Testing second-order perturbation theory for a quadratic-plus-quartic potential in three dimensions

(a) A particle in three dimensions has H = −∇² + V with V = r⁴/2 + 4r² (ħ²/2m = 1). E₀ is its lowest energy with angular momentum ℓ = 1. Let C be the energy through second order in P = r⁴/2. First order is too high and the second-order term is negative, which suggests E₀ ≥ C. Prove or refute this.
(b) As in (a), with ℓ = 3.

Bounds are rounded outwards (lower ones down, upper ones up), and in the proof C is rounded towards E₀. Gaps and percentages come from the rounded numbers as printed.

(a) Writing ψ = rYf(r), with Y a spherical harmonic, makes f a radial function in 5 dimensions, with ∇²f = f″ + 4f′/r and weight r⁴.

Without P the state is φ = e^(−r²), at energy 10. Averaging over the normalized φ², ⟨rⁿ⁺²⟩/⟨rⁿ⟩ = (n + 5)/4, so ⟨r²⟩ = 5/4, ⟨r⁴⟩ = 35/16, ⟨r⁶⟩ = 315/64 and ⟨r⁸⟩ = 3465/256. Then the first order is ⟨r⁴/2⟩ = 35/32. The correction gφ solves −∇²g + 4rg′ = 35/32 − r⁴/2, and matching powers gives g = −r⁴/32 − 7r²/64. The second order is
  ⟨g(P − 35/32)⟩ = ⟨−r⁸/64 − 7r⁶/128 + 35r⁴/1024 + 245r²/2048⟩ = −3465/16384 − 2205/8192 + 1225/16384 + 1225/8192 = −525/2048
so C = 10 + 35/32 − 525/2048 = 22195/2048 < 10.8375.

For real W(r), integrating ‖f′ + Wf‖² by parts gives H = A†A + U, with A = d/dr + W and U = V + div W − W², where div W = W′ + 4W/r (it is enough to treat f that vanish near r = 0). As A†A ≥ 0, E₀ ≥ inf U, and a number lies under U if the difference can be written with no negative term. With W = kr² + br + a, U = (1/2 − k²)r⁴ − 2bkr³ + (−2ak − b² + 4)r² + (6k − 2ab)r + 5b − a² + 4a/r, and inf U is largest near a = 0.0937, b = 1.90 and k = 0.295. For W = r²/3 + 11r/6 + 1/8,
  div W = 2r + 55/6 + 1/(2r) and W² = r⁴/9 + 11r³/9 + 31r²/9 + 11r/24 + 1/64
  U = 7r⁴/18 − 11r³/9 + 5r²/9 + 37r/24 + 1757/192 + 1/(2r)
  r(U − 87/8) = 7r⁵/18 − 11r⁴/9 + 5r³/9 + 37r²/24 − 331r/192 + 1/2 = (r − 2/3)²[(r − 3/2)²(7r/18 + 6671/15984) + (27/592)(r − 317/162)²] + 367r/46656 + 11/2187 ≥ 0
so E₀ ≥ 87/8 = 10.875. That exceeds C, so the claim is true here.

Upper bound. The mean energy of any trial state is at least E₀. The state f = e^(−ar²/2) has ⟨rⁿ⁺²⟩/⟨rⁿ⟩ = (n + 5)/(2a), and kinetic energy 5a/2. So ⟨H⟩ = 5a/2 + 35/(8a²) + 10/a, which has a minimum near a = 2.34, and a = 7/3 gives E₀ ≤ 35/6 + 45/56 + 30/7 = 1835/168 < 10.9227.

A more flexible state does better. Take f = (1 + 3r²/10)φ with φ = e^(−11r²/8), so that f′/φ = −33r³/40 − 43r/20. Averaging over the normalized φ², ⟨rⁿ⁺²⟩/⟨rⁿ⟩ = 2(n + 5)/11, so ⟨r²⟩ = 10/11, ⟨r⁴⟩ = 140/121, ⟨r⁶⟩ = 2520/1331 and ⟨r⁸⟩ = 5040/1331. Then
  norm = ⟨9r⁴/100 + 3r²/5 + 1⟩ = 63/605 + 6/11 + 1 = 998/605
  kinetic = ⟨1089r⁶/1600 + 1419r⁴/400 + 1849r²/400⟩ = 567/440 + 903/220 + 1849/440 = 2111/220
  potential = ⟨9r⁸/200 + 33r⁶/50 + 29r⁴/10 + 4r²⟩ = 1134/6655 + 756/605 + 406/121 + 40/11 = 11196/1331
and E₀ ≤ (2111/220 + 11196/1331)/(998/605) < 10.9162.

So 10.8750 ≤ E₀ ≤ 10.9162, a gap of 0.38% of the height above the bottom of the well. Numerically (uncertified) E₀ ≈ 10.91551. On the same scale the lower bound misses it by 0.37%, and the upper bounds 10.9227 and 10.9162 by 0.066% and 0.0063%. C ≈ 10.83740 lies below the numerical E₀ by 0.72% of that scale.

(b) Writing ψ = r³Yf(r), with Y a spherical harmonic, makes f a radial function in 9 dimensions, with ∇²f = f″ + 8f′/r and weight r⁸.

Without P the state is φ = e^(−r²), at energy 18. Averaging over the normalized φ², ⟨rⁿ⁺²⟩/⟨rⁿ⟩ = (n + 9)/4, so ⟨r²⟩ = 9/4, ⟨r⁴⟩ = 99/16, ⟨r⁶⟩ = 1287/64 and ⟨r⁸⟩ = 19305/256. Then the first order is ⟨r⁴/2⟩ = 99/32. The correction gφ solves −∇²g + 4rg′ = 99/32 − r⁴/2, and matching powers gives g = −r⁴/32 − 11r²/64. The second order is
  ⟨g(P − 99/32)⟩ = ⟨−r⁸/64 − 11r⁶/128 + 99r⁴/1024 + 1089r²/2048⟩ = −19305/16384 − 14157/8192 + 9801/16384 + 9801/8192 = −2277/2048
so C = 18 + 99/32 − 2277/2048 = 40923/2048 < 19.982.

For real W(r), integrating ‖f′ + Wf‖² by parts gives H = A†A + U, with A = d/dr + W and U = V + div W − W², where div W = W′ + 8W/r (it is enough to treat f that vanish near r = 0). With W = ar, U = r⁴/2 + (4 − a²)r² + 9a, and inf U is largest near a = 2.42. For W = 12r/5,
  div W = 108/5 and W² = 144r²/25
  U = r⁴/2 − 44r²/25 + 108/5
  U − 401/20 = r⁴/2 − 44r²/25 + 31/20 = (1/2)(r² − 44/25)² + 3/2500 ≥ 0
so E₀ ≥ 401/20 = 20.05. That exceeds C, so the claim is true here.

Upper bound. The state f = e^(−ar²/2) has ⟨rⁿ⁺²⟩/⟨rⁿ⟩ = (n + 9)/(2a), and kinetic energy 9a/2. So ⟨H⟩ = 9a/2 + 99/(8a²) + 18/a, which has a minimum near a = 2.49, and a = 5/2 gives E₀ ≤ 45/4 + 99/50 + 36/5 = 2043/100 = 20.43.

So 20.050 ≤ E₀ ≤ 20.430, a gap of 1.9% of the height above the bottom of the well. Numerically (uncertified) E₀ ≈ 20.4155. On the same scale the lower bound misses it by 1.8%, and the upper by 0.071%. C ≈ 19.9819 lies below the numerical E₀ by 2.1% of that scale.